A particle in a polyiamond of 33 triangles

·· ·· ▲A ▼B ·· ·· ·· ·· ··
▼C ▲D ▼E ▲F ▼G ▲H ▼I ▲J ··
▲K ▼L ▲M ▼N ▲O ▼P ▲Q ▼R ▲S
▼T ▲U ▼V ▲W ▼X ▲Y ▼Z ▲a ··
·· ▼b ▲c ▼d ▲e ▼f ▲g ·· ··

These equilateral triangles of side 1 are joined along their common edges. Bound the lowest eigenvalue λ₁ of the continuum −∇² with hard walls. Which corners limit the accuracy?

Bounds are rounded outwards (lower ones down, upper ones up), and the tabulated levels μ are rounded down. Gaps come from the printed bounds.

The area is 33√3/4, so Faber–Krahn gives λ₁ ≥ 1.271. Along the three lattice directions, chord lengths ℓ are at most (5, 5, 4) in N and O; (5, 4, 4) in E, F, L, M, X and Y; (4, 4, 4) in D, V and W. Each chord costs at least π²/ℓ², |∇ψ|² is 2/3 of the three squared derivatives' sum, and no triangle, listed or not, has a smaller Σ1/ℓ² than the first, so λ₁ ≥ (2π²/3)(1/25 + 1/25 + 1/16) ≥ 0.9376.

Crouzeix–Raviart functions are linear on each triangle and match only at edge midpoints. Their lowest level μ obeys μu = 16u − 4s, where s sums u over the other edges of an edge's two triangles. By Collatz–Wielandt, the largest s/u for any positive u on the 40 inner edges bounds μ from below:

edge | u | s | s/u ≤
AB | 8 | 29 | 3.625
AE | 29 | 8 + 43 + 54 = 105 | 3.621
CD | 26 | 43 + 49 = 92 | 3.539
DE | 43 | 29 + 26 + 49 + 54 = 158 | 3.675
DL | 49 | 26 + 43 + 38 + 71 = 178 | 3.633
EF | 54 | 29 + 43 + 47 + 79 = 198 | 3.667
FG | 47 | 54 + 79 + 39 = 172 | 3.660
FN | 79 | 54 + 47 + 90 + 98 = 289 | 3.659
GH | 39 | 47 + 32 + 63 = 142 | 3.642
HI | 32 | 39 + 63 + 15 = 117 | 3.657
HP | 63 | 39 + 32 + 90 + 70 = 231 | 3.667
IJ | 15 | 32 + 22 = 54 | 3.600
JR | 22 | 15 + 46 + 19 = 80 | 3.637
KL | 38 | 49 + 19 + 71 = 139 | 3.658
KT | 19 | 38 + 31 = 69 | 3.632
LM | 71 | 49 + 38 + 90 + 83 = 260 | 3.662
MN | 90 | 79 + 71 + 83 + 98 = 331 | 3.678
MV | 83 | 71 + 90 + 62 + 82 = 305 | 3.675
NO | 98 | 79 + 90 + 90 + 99 = 358 | 3.654
OP | 90 | 63 + 98 + 99 + 70 = 330 | 3.667
OX | 99 | 98 + 90 + 90 + 84 = 362 | 3.657
PQ | 70 | 63 + 90 + 46 + 58 = 257 | 3.672
QR | 46 | 22 + 70 + 58 + 19 = 169 | 3.674
QZ | 58 | 70 + 46 + 63 + 33 = 212 | 3.656
RS | 19 | 22 + 46 = 68 | 3.579
TU | 31 | 19 + 62 + 30 = 111 | 3.581
UV | 62 | 83 + 31 + 30 + 82 = 226 | 3.646
Ub | 30 | 31 + 62 + 17 = 110 | 3.667
VW | 82 | 83 + 62 + 90 + 65 = 300 | 3.659
WX | 90 | 99 + 82 + 65 + 84 = 330 | 3.667
Wd | 65 | 82 + 90 + 32 + 35 = 239 | 3.677
XY | 84 | 99 + 90 + 63 + 55 = 307 | 3.655
YZ | 63 | 58 + 84 + 55 + 33 = 230 | 3.651
Yf | 55 | 84 + 63 + 31 + 24 = 202 | 3.673
Za | 33 | 58 + 63 = 121 | 3.667
bc | 17 | 30 + 32 = 62 | 3.648
cd | 32 | 65 + 17 + 35 = 117 | 3.657
de | 35 | 65 + 32 + 31 = 128 | 3.658
ef | 31 | 55 + 35 + 24 = 114 | 3.678
fg | 24 | 55 + 31 = 86 | 3.584

So μ ≥ 16 − 4×331/90 = 58/45, from MN. Liu's bound 1/λ₁ ≤ 1/μ + (0.1893h)² allows for what such functions miss on triangles of side h. With h = 1 it gives λ₁ ≥ 1.231. From above, take a continuous piecewise linear ψ with these values on the lattice with h = 1/2, where dots lie on the wall:

             ·   ·   ·
           ·   0   ·
 ·   ·   ·   3   ·   ·   ·   ·   ·
   ·   2   6   8   8   7   5   3   ·
     ·   7  12  14  14  11   8   3   ·
   ·   7  13  17  18  16  12   6   2   ·
 ·   4  11  16  19  18  14   8   ·   ·   ·
   ·   6  12  16  17  14   9   3   ·
     ·   6  11  13  12   8   ·   ·   ·
       ·   4   6   7   5   2   ·
         ·   ·   ·   ·   ·   ·   ·

With Σψ² = 5323 and Σψψ′ = 14420 over neighbouring pairs, λ₁ ≤ 32(15969 − 14420)/(15969 + 14420) ≤ 1.632. On finer meshes, the same two methods give:

h | edges | μ | lower | upper | gap/upper | time
1/2 | 179 | 1.46295 | 1.444 | 1.620 | 11% | 20 ms
1/4 | 754 | 1.5024 | 1.497 | 1.561 | 4.1% | 30 ms
1/8 | 3092 | 1.5178 | 1.516 | 1.541 | 1.6% | 0.1 s
1/16 | 12520 | 1.5240 | 1.5236 | 1.5332 | 0.63% | 1.2 s (also bounding λ₂ to λ₅)

The finest mesh also proves λ₂ ≥ ρ = 3.53. For a normalized trial state u of energy Λ < ρ and a field σ with div σ = −Λu, let η² = ∫|σ − ∇u|². Lehmann–Goerisch gives 1/λ₁ ≤ 1/Λ + ρη²/(Λ²(ρ − Λ)).

degree | triangles | η² | lower | upper Λ | gap/upper | time
2 | 132 | 0.017 | 1.510 | 1.5405 | 2.0% | 30 ms
4 | 132 | 0.0044 | 1.5234 | 1.5312 | 0.51% | 30 ms
2 | 240, graded | 0.0024 | 1.5262 | 1.5305 | 0.28% | 20 ms
4 | 348, graded | 2.06×10⁻⁵ | 1.528370 | 1.528407 | 0.0024% | 80 ms

At a corner of angle θ, ψ grows as r to the power 180°/θ. With degree 4 and no grading, the small triangles that touch singular corners hold these shares of η²:

corner shared by | angle | exponent | share
YZafg | 300° | 3/5 | 39.5%
QRSZa | 300° | 3/5 | 29.2%
ABEFG | 300° | 3/5 | 23.7%
CDKL | 240° | 3/4 | 4.5%
ACDE | 240° | 3/4 | 2.6%
the other four together | – | – | 0.1%

The rest of the mesh holds 0.4%.